Random isotopes in a harmonic body-centred cubic lattice: the zero-point energy

Atoms of mass 1 on the infinite body-centred cubic lattice have one displacement x each. A site has 8 neighbours. A bond costs ½K(x_i − x_j)², with K = 1, and each site has a tether 2x². Independently, with probability 1/2, each atom has its mass multiplied by 9.
Bound the quantum ground-state energy per atom, e, with ħ = 1.

Bounds and ranges, including those in percent, are rounded outwards (lower ends down, upper ends up). Gaps and other percentages come from the printed bounds.

Let ξ = 1 or 1/9 be the factor on an atom's inverse mass, so that ξ_k = ⟨ξᵏ⟩ = 5/9, 41/81, 365/729, 3281/6561, 29525/59049. With D the force-constant matrix in mass-weighted coordinates, e = ½ tr √D per atom. This is 1.719198 to 1.719199 if every ξ = 1, and 0.573066 to 0.573067 if every ξ = 1/9. It is jointly concave in the ξ's and, as a trace norm, jointly convex in their square roots. By Jensen's inequality, the uniform crystal with ξ = 5/9 gives e ≤ 1.28142, and that with ξ = 4/9 = ⟨√ξ⟩² gives e ≥ 1.14613. The latter is also the energy of two pure domains, up to rounding.

At most μ₀ = 1 mode per atom can have ω > 0. The moments μ_k = tr Dᵏ per atom are sums over closed walks on the atoms. Staying has the weight 12/m, and stepping along a bond −K/m. Using one atom j times brings a factor ξ_j:
μ₁ = 12ξ₁ = 20/3
μ₂ = 144ξ₂ + 8ξ₁² = 6104/81
μ₃ = 1728ξ₃ + 288ξ₁ξ₂ = 76640/81
μ₄ = 20736ξ₄ + 4608ξ₁ξ₃ + 2312ξ₂² + 112ξ₁²ξ₂ + 96ξ₁⁴ = 80505688/6561
μ₅ = 248832ξ₅ + 69120ξ₁ξ₄ + 69600ξ₂ξ₃ + 3360ξ₁²ξ₃ + 3360ξ₁ξ₂² + 5760ξ₁³ξ₂ ≈ 162757.4

Now 2e sums ω over the modes, and μ_k sums ω²ᵏ. By Hölder's inequality, e ≤ ½√(μ₀μ₁) ≤ 1.2910 and e ≥ ½√(μ₁³/μ₂) ≥ 0.9914. Polynomials that are nonnegative for ω ≥ 0 and have no odd power beyond ω, summed over the modes, do better:
(ω − 1.5)²(ω − 3.5)²(ω² + 10ω + 30.25) = ω⁶ − 34.25ω⁴ + 576.4375ω² − 1312.5ω + 833.765625 ≥ 0, so 2625e ≤ 833.765625μ₀ + 576.4375μ₁ − 34.25μ₂ + μ₃, or e ≤ 1.1588.
ω(ω − 2)²(ω − 4)²(11ω³ + 132ω² + 556ω + 864) = 11ω⁸ − 456ω⁶ + 6576ω⁴ − 47360ω² + 55296ω ≥ 0, so 110592e ≥ 47360μ₁ − 6576μ₂ + 456μ₃ − 11μ₄, or e ≥ 1.0548.

Such polynomials with n double roots need the moments up to μ_2n, and the best roots are Gauss nodes. The moments are exact, from an expansion in the fluctuations of ξ with the listed number of terms.
n | μ_2n/μ_(2n−1) | terms | e ≥ | e ≤ | gap/upper bound | seconds from n − 1 to n
2 | 13.0 | 822 | 1.081 | 1.156 | 6.5% | 0.004
3 | 13.5 | 8858 | 1.1388 | 1.1481 | 0.81% | 0.02
4 | 14.0 | 89066 | 1.14534 | 1.14761 | 0.20% | 0.2
5 | 14.5 | 858746 | 1.14607 | 1.14739 | 0.12% | 2
The moments haven't caught up with the lower bound from uniform crystals, and 1.14613 ≤ e ≤ 1.14739.

The random mixture lies at most 0.11% above two pure domains. At other probabilities, with n = 4 or the domains for the lower bound:
probability | μ₁ | μ₂ | e ≥ | e ≤ | excess over domains
0.1 | 164/15 | 136.42 | 1.60458 (domains) | 1.60516 | at most 0.036%
0.25 | 28/3 | 9176/81 | 1.43266 (domains) | 1.43369 | at most 0.072%
0.75 | 4 | 344/9 | 0.85959 (domains) | 0.86087 | at most 0.15%
0.9 | 2.4 | 16.32 | 0.68767 (domains) | 0.68824 | at most 0.082%